Width of the second band of the optical superlattice 8 cos 2x − 10 cos 4x − 10 cos 6x

An atom on the infinite line has H = −d²/dx² + V with V = 8 cos 2x − 10 cos 4x − 10 cos 6x, of period π, in recoil units. Bound the width of band 2, counting the lowest as 1.

Bounds are rounded outwards (lower ones down, upper ones up). Percentages, and bounds on the width for this V, come from the printed numbers.

V is even, so by Floquet theory gap n lies between the levels aₙ and bₙ that grow out of cos nx and sin nx. Band 2 runs from max(a₁, b₁) to min(a₂, b₂), and bounding all four as below shows that these are a₁ and a₂. Subdividing the period proves V ≥ v = −12.9, against −28 from the amplitudes alone.

a₁ is the lowest level among cos x, cos 3x, cos 5x, …, where
V cos x = 4 cos x − cos 3x − 10 cos 5x − 5 cos 7x
V cos 3x = −cos x − 5 cos 3x + 4 cos 5x − 5 cos 7x − 5 cos 9x
V cos 5x = −10 cos x + 4 cos 3x + 4 cos 7x − 5 cos 9x − 5 cos 11x
V cos 7x = −5 cos x − 5 cos 3x + 4 cos 5x + 4 cos 9x − 5 cos 11x − 5 cos 13x
V cos 9x = −5 cos 3x − 5 cos 5x + 4 cos 7x + 4 cos 11x − 5 cos 13x − 5 cos 15x
Twice the mean of f(H − E)g, for f and g up to cos 9x, is the matrix

  [5 − E, −1, −10, −5, 0]
  [−1, 4 − E, 4, −5, −5]
  [−10, 4, 25 − E, 4, −5]
  [−5, −5, 4, 49 − E, 4]
  [0, −5, −5, 4, 81 − E]

At E = 0.62 its pivots in Gaussian elimination (exact in sign) are 4.38, 3.15, 0.614, 3.71 and −53.0. As one is negative, min–max gives a₁ < 0.62. On the omitted waves H − E ≥ q² + v − E, where q ≥ 11 is the wave number. So the Schur complement is at least the matrix minus Σ uuᵀ/(q² + v − E), with u each wave's column of couplings. For the lower bound take E = 0.56:

omitted | u | denominator
cos 11x | (0, 0, −5, −5, 4) | 121 − 12.9 − 0.56 = 107.54
cos 13x | (0, 0, 0, −5, −5) | 169 − 12.9 − 0.56 = 155.54
cos 15x | (0, 0, 0, 0, −5) | 225 − 12.9 − 0.56 = 211.54

The entries that change are
(3, 3): 24.44 − 25/107.54 ≈ 24.20753
(3, 4): 4 − 25/107.54 ≈ 3.76753
(3, 5): −5 + 20/107.54 ≈ −4.81402
(4, 4): 48.44 − 25/107.54 − 25/155.54 ≈ 48.04680
(4, 5): 4 + 20/107.54 − 25/155.54 ≈ 4.02525
(5, 5): 80.44 − 16/107.54 − 25/155.54 − 25/211.54 ≈ 80.01231

The pivots become 4.44, 3.21, 0.735, 7.16 and 24.1. As none is negative, a₁ ≥ 0.56.

a₂ is the second level among 1, cos 2x, cos 4x, …, where
V × 1 = 8 cos 2x − 10 cos 4x − 10 cos 6x
V cos 2x = 4 − 5 cos 2x − cos 4x − 5 cos 6x − 5 cos 8x
V cos 4x = −5 − cos 2x + 4 cos 6x − 5 cos 8x − 5 cos 10x
V cos 6x = −5 − 5 cos 2x + 4 cos 4x + 4 cos 8x − 5 cos 10x − 5 cos 12x
V cos 8x = −5 cos 2x − 5 cos 4x + 4 cos 6x + 4 cos 10x − 5 cos 12x − 5 cos 14x
Up to cos 8x the matrix is

  [−2E, 8, −10, −10, 0]
  [8, −1 − E, −1, −5, −5]
  [−10, −1, 16 − E, 4, −5]
  [−10, −5, 4, 36 − E, 4]
  [0, −5, −5, 4, 64 − E]

At E = 1.31 its pivots are −2.62, 22.1, 7.90, 6.63 and −1.08. As two are negative, a₂ < 1.31. For the lower bound take E = 1.23:

omitted | u | denominator
cos 10x | (0, 0, −5, −5, 4) | 100 − 12.9 − 1.23 = 85.87
cos 12x | (0, 0, 0, −5, −5) | 144 − 12.9 − 1.23 = 129.87
cos 14x | (0, 0, 0, 0, −5) | 196 − 12.9 − 1.23 = 181.87

The entries that change are
(3, 3): 14.77 − 25/85.87 ≈ 14.47886
(3, 4): 4 − 25/85.87 ≈ 3.70886
(3, 5): −5 + 20/85.87 ≈ −4.76709
(4, 4): 34.77 − 25/85.87 − 25/129.87 ≈ 34.28636
(4, 5): 4 + 20/85.87 − 25/129.87 ≈ 4.04041
(5, 5): 62.77 − 16/85.87 − 25/129.87 − 25/181.87 ≈ 62.25371

The pivots become −2.46, 23.8, 7.89, 6.56 and 1.56. As only one is negative, a₂ ≥ 1.23.

So 0.61 ≤ a₂ − a₁ ≤ 0.75. With other numbers of waves in each sector:

waves | a₁ | a₂ | uncertainty/width | time
2 | [−2.7, 3.4] | [−1.9, 5.2] | 1959% | 3 ms
3 | [0.49, 0.73] | [0.3, 2.9] | 421% | 3 ms
4 | [0.562, 0.632] | [1.14, 1.62] | 82% | 3 ms
5 | [0.568, 0.612] | [1.238, 1.305] | 16% | 3 ms
6 | [0.57339, 0.57407] | [1.246, 1.259] | 2.0% | 3 ms
7 | [0.57344, 0.57360] | [1.2473, 1.2485] | 0.20% | 4 ms
8 | [0.573451, 0.573485] | [1.247381, 1.247473] | 0.019% | 3 ms
9 | [0.57345271, 0.57345311] | [1.2473859, 1.2473946] | 0.0014% | 3 ms
10 | [0.57345272, 0.57345280] | [1.24738632, 1.24738681] | 8.5×10⁻⁵% | 3 ms

The width therefore lies in [0.67393352, 0.67393409], about 22% of the free value 4 − 1.

A band's Wannier function is centred on x = 0 if its two edges have the same parity, and on π/2 otherwise (Kohn, Zak). Certified with up to 24 waves, and rounded outwards:

band | bottom | top | centre
1 | a₀ ≥ −7.1161 | b₁ ≤ −7.1076 | π/2
2 | a₁ ≥ 0.5734 | a₂ ≤ 1.2474 | 0
3 | b₂ ≥ 1.6062 | a₃ ≤ 2.4523 | π/2
4 | b₃ ≥ 14.5918 | a₄ ≤ 16.1295 | π/2

Changing one amplitude:

amplitude of cos 6x | width of band 2
10 | [0.438, 0.439]
0 | [0.717, 0.718]
−5 | [0.738, 0.739]
−10 | [0.673, 0.674]
−20 | [0.428, 0.429]
−30 | [0.206, 0.207]